He⁺ in a hard sphere with an electric field and a magnetic field

In atomic units and without spin, H = ½(p + A)² − 2/r + z, with A = 2(−y, x, 0), in the continuum ball r < 2, with ψ = 0 at its wall. Enclose E, the lowest level with L_z = −1. Levels are counted within that sector.

Bounds are rounded outwards (lower ones and floors down, upper ones up). Gaps come from the printed numbers.

Split off U = z + 2(x² + y²), which is at least −2 in the ball. The rest, including 2L_z, separates, and local energies bound its first levels:
level | orbital | at least | with U = −2
1 | 2p | −1.426 | −3.426
2 | 3d | 0.485 | −1.515
3 | 4f | 2.572 | 0.572
4 | 3p | 3.046 | 1.046
5 | 5g | 4.919 | 2.919

Try f = r(2 − r)Y(1, −1), where Y(ℓ, m) are normalized spherical harmonics with Condon–Shortley signs.
  zY(1, −1) = r[(√5/5)Y(2, −1)], and ⟨r⟩ = 5/4.
  (x² + y²)Y(1, −1) = r²[(4/5)Y(1, −1) − (2√14/35)Y(3, −1)], and ⟨r²⟩ = 5/3.
With ⟨½p²⟩ = 21/8 and ⟨1/r⟩ = 7/8, E ≤ 2.625 − 1.75 − 2 + 8/3 ≤ 1.542, and the variance is 8.599. Temple's bound E ≥ ⟨H⟩ − variance/(ρ − ⟨H⟩) needs a floor ρ under level 2 but above ⟨H⟩, and −1.515 is too low.

To raise it, replace U by sU − 2(1 − s), so that every level rises with s. A floor ρ for one level then stays valid at larger s. There, each negative root of (H − ρ)v = μ(H − ρ)²v in a basis gives a floor ρ + 1/μ for one of the levels below (Lehmann). With 105 polynomials, and each s chosen beforehand from their Ritz values:
s | floor used | new floors, from level 1 | seconds, given the matrices
0.4 | 2.919 for level 5 | −1.878, −0.012, 2.076, 2.803 | 0.004
0.55 | 2.803 for level 4 | −1.337, 0.525, 2.607 | 0.004
1 | 2.607 for level 3 | 0.173, 2.051 | 0.004
With ρ = 2.051 as the floor for level 2, the single function f gives E ≥ 1.5417 − 8.599/0.5093 ≥ −16. Three orthogonal functions, each normalized, do better:
function | row of H | row of H² | coefficient
r(2 − r)Y(1, −1) | 1.54, 2.50, −0.79 | 10.98, 28.81, −7.26 | 10
r(2 − r)(r − 5/4)Y(1, −1) | 2.50, 6.46, −0.61 | 28.81, 97.07, −12.88 | −3
r³(2 − r)Y(3, −1) | −0.79, −0.61, 5.96 | −7.26, −12.88, 69.23 | 1
That mixture has ⟨H⟩ ≈ 55.96/110 ≈ 0.51, ⟨H²⟩ ≈ 244.34/110 ≈ 2.22 and variance 1.96, so −0.8 ≤ E ≤ 0.6.

Lehmann's lower bound is Temple's for the best mixture. Here it and Ritz's upper bound use polynomials in r, x, y and z that vanish at the wall, and Δ ≈ 1.88 is the distance to level 2.
degree | functions | Lehmann from 2.051 | Ritz | gap/Δ | seconds, given the matrices
2 | 1 | −16 | 2 | 9.6 | 0.003
3 | 3 | −0.7 | 0.5 | 0.64 | 0.002
4 | 6 | 0.09 | 0.23 | 0.074 | 0.002
5 | 10 | 0.134 | 0.185 | 0.027 | 0.002
6 | 15 | 0.1714 | 0.1755 | 0.0022 | 0.002
8 | 28 | 0.173778 | 0.173856 | 4.1e-5 | 0.003
10 | 45 | 0.1738301 | 0.1738338 | 2.0e-6 | 0.003
12 | 66 | 0.173833550 | 0.173833580 | 1.6e-8 | 0.004
The first floor, −1.515, is below E itself.

The best function has ⟨z⟩ ≈ −0.293 (f has 0) and ⟨x² + y²⟩ ≈ 0.739 (f has 1.33), and its largest weights are 0.8995 on Y(1, −1), 0.0718 on Y(2, −1), 0.0260 on Y(3, −1), 0.0023 on Y(4, −1) and 3.8e-4 on Y(5, −1) (uncertified).

Scaling the applied fields:
factor | steps in s | level 2's floor before | after | lower | upper
0.1 | 1 | 2.085 | 2.303 | 0.39346 | 0.39347
0.3 | 1 | 1.285 | 2.046 | 0.14534 | 0.14535
0.7 | 2 | −0.315 | 1.911 | 0.03346 | 0.03347
1 | 3 | −1.515 | 2.051 | 0.17383 | 0.17384
1.3 | 5 | −2.715 | 2.299 | 0.40883 | 0.40884